Cluster expansion of a lattice gas on the simple cubic lattice: how to share the energy among clusters

The infinite simple cubic lattice consists of the integer points (x, y, z), with metric R² = x² + y² + z². Each site has an occupation n = 0 or 1, and H = Σ V nᵢnⱼ + Σ W nᵢnⱼnₖ + Σ Y nᵢnⱼnₖnₗ − Σ μ nᵢ, counting each pair once, with couplings labelled by symmetry class. W acts on every image of the right triangle (0,0,0), (1,0,0), (0,1,0) (12 per site). Y acts on every image of the square (0,0,0), (1,0,0), (0,1,0), (1,1,0) (3 per site).

class | R² | example | pairs per site
1 | 1 | (0,0,0) to (1,0,0) | 3

Bound the ground-state energy per site, E₀, for (V₁, W, Y, μ) = (4, 1, −1, 27), (3, 1, 1, 34) and (5, 1, −2, 49).

Lower bounds given as decimals are rounded down. Gaps come from the printed bounds.

With spatial averages θ = ⟨n⟩, P = ⟨nᵢnⱼ⟩, T = ⟨nᵢnⱼnₖ⟩ and U = ⟨nᵢnⱼnₖnₗ⟩, the energy per site is E = 3V₁P₁ + 12WT + 3YU − μθ. If a cluster's energy ε averages to E over its symmetry images, then E₀ ≥ min ε. Equal shares divide each coefficient by the number of such terms in the cluster. Optimized shares, from a linear program, move weight between terms that are congruent under the lattice's symmetries. Consistent marginals also allow differences of congruent products that are not in H, which average to zero too. Every bound is checked exactly on all states. The clusters need not be nested, and a site's letter also stands for its value.

sites | cluster | terms in θ, P₁, T, U | states up to symmetry
8 | a (0,0,0), b (1,0,0), c (0,1,0), d (1,1,0), e (0,0,1), f (1,0,1), g (0,1,1), k (1,1,1) | 8, 12, 24, 6 | 22
10 | a (0,0,−1), b (1,0,−1), c (0,−1,0), d (1,−1,0), e (0,0,0), f (1,0,0), g (0,1,0), k (1,1,0), l (0,0,1), m (1,0,1) | 10, 13, 24, 4 | 123
12 | a (0,0,0), b (1,0,0), c (2,0,0), d (0,1,0), e (1,1,0), f (2,1,0), g (0,0,1), k (1,0,1), l (2,0,1), m (0,1,1), o (1,1,1), p (2,1,1) | 12, 20, 44, 11 | 378
13 | a (−1,0,−1), b (0,0,−1), c (0,1,−1), d (−1,−1,0), e (0,−1,0), f (−1,0,0), g (0,0,0), k (1,0,0), l (0,1,0), m (1,1,0), o (0,−1,1), p (0,0,1), r (1,0,1) | 13, 18, 36, 6 | 828

The 8-site cluster can be checked by hand. The table below lists its states up to symmetry, with their sums of the terms in θ, P₁, T, U, and their energies.
For (4, 1, −1, 27), equal shares for (θ, P₁, T, U) are (−27/8, 1, 1/2, −1/2), which gives ε₁ ≥ −27/2.
For (3, 1, 1, 34), equal shares are (−17/4, 3/4, 1/2, 1/2), which gives ε₂ ≥ −18.
For (5, 1, −2, 49), equal shares are (−49/8, 5/4, 1/2, −1), which gives ε₃ ≥ −28.

abcdefgk | sums of its terms | 8ε₁ | 4ε₂ | 8ε₃
00000000 | 0, 0, 0, 0 | 0 | 0 | 0
00000001 | 1, 0, 0, 0 | −27 | −17 | −49
00000011 | 2, 1, 0, 0 | −46 | −31 | −88
00000110 | 2, 0, 0, 0 | −54 | −34 | −98
00000111 | 3, 2, 1, 0 | −61 | −43 | −123
00001111 | 4, 4, 4, 1 | −64 | −46 | −148
00010110 | 3, 0, 0, 0 | −81 | −51 | −147
00010111 | 4, 3, 3, 0 | −72 | −53 | −154
00011000 | 2, 0, 0, 0 | −54 | −34 | −98
00011001 | 3, 1, 0, 0 | −73 | −48 | −137
00011011 | 4, 3, 2, 0 | −76 | −55 | −158
00011110 | 4, 2, 1, 0 | −88 | −60 | −172
00011111 | 5, 5, 6, 1 | −75 | −56 | −179
00111100 | 4, 2, 0, 0 | −92 | −62 | −176
00111101 | 5, 4, 3, 0 | −91 | −67 | −193
00111111 | 6, 7, 10, 2 | −74 | −57 | −200
01101001 | 4, 0, 0, 0 | −108 | −68 | −196
01101011 | 5, 3, 3, 0 | −99 | −70 | −203
01101111 | 6, 6, 8, 1 | −86 | −66 | −210
01111110 | 6, 6, 6, 0 | −90 | −72 | −210
01111111 | 7, 9, 15, 3 | −69 | −56 | −217
11111111 | 8, 12, 24, 6 | −48 | −40 | −224

For (4, 1, −1, 27), take particles only where x + y + z ≡ 0 mod 2 (2-site cell, rock-salt order). Its moments (θ, P₁, T, U) are (1/2, 0, 0, 0), so E₀ ≤ −27/2. The table gives a lowest state of each cluster under equal shares, and its lower bounds. Gaps, in brackets, are relative to the ordering energy (a uniformly random configuration’s energy minus this one’s), −147/16 + 27/2 = 69/16. Consistent marginals gain nothing over optimized shares on these clusters. An entry “same” repeats the bound to its left.

sites | lowest state | equal | optimized
8 | 01101001 | −27/2 | same
10 | 1111001111 | −1164/65 (102%) | −27/2
12 | 010101101010 | −27/2 | same
13 | 1011001001101 | −189/13 (24%) | −27/2

So E₀ = −27/2. On 10 sites equal shares pick 1111001111, which, averaged over the cluster's symmetries, gives ⟨ae⟩ = 0 but ⟨ab⟩ = 1, although these are congruent.

For (3, 1, 1, 34), take vacancies only at (0,0,0), with periods (1,1,1), (1,−1,1), (−1,1,1) (4-site cell, space group Im-3m). Its moments are (3/4, 1/2, 1/4, 0), so E₀ ≤ −18. Gaps, in brackets, are relative to the ordering energy, −209/16 + 18 = 79/16. Consistent marginals gain nothing over optimized shares on these clusters.

sites | lowest state | equal | optimized
8 | 01111110 | −18 | same
10 | 1111001111 | −1588/65 (130%) | −18
12 | 010101101111 | −18.331 (6.7%) | −18
13 | 1111110111111 | −278/13 (69%) | −18

So E₀ = −18.

For (5, 1, −2, 49), take the full lattice. Its moments are (1, 1, 1, 1), so E₀ ≤ −28. Gaps, in brackets, are relative to the ordering energy, −157/8 + 28 = 67/8. Consistent marginals gain nothing over optimized shares on these clusters.

sites | lowest state | equal | optimized
8 | 11111111 | −28 | same
10 | 1111001111 | −2248/65 (79%) | −28
12 | 101111111101 | −1885/66 (6.7%) | −28
13 | 1111110111111 | −406/13 (39%) | −28

So E₀ = −28.

The linear programs for the two largest clusters took 0.2 s on 12 sites and 0.4 s on 13 sites.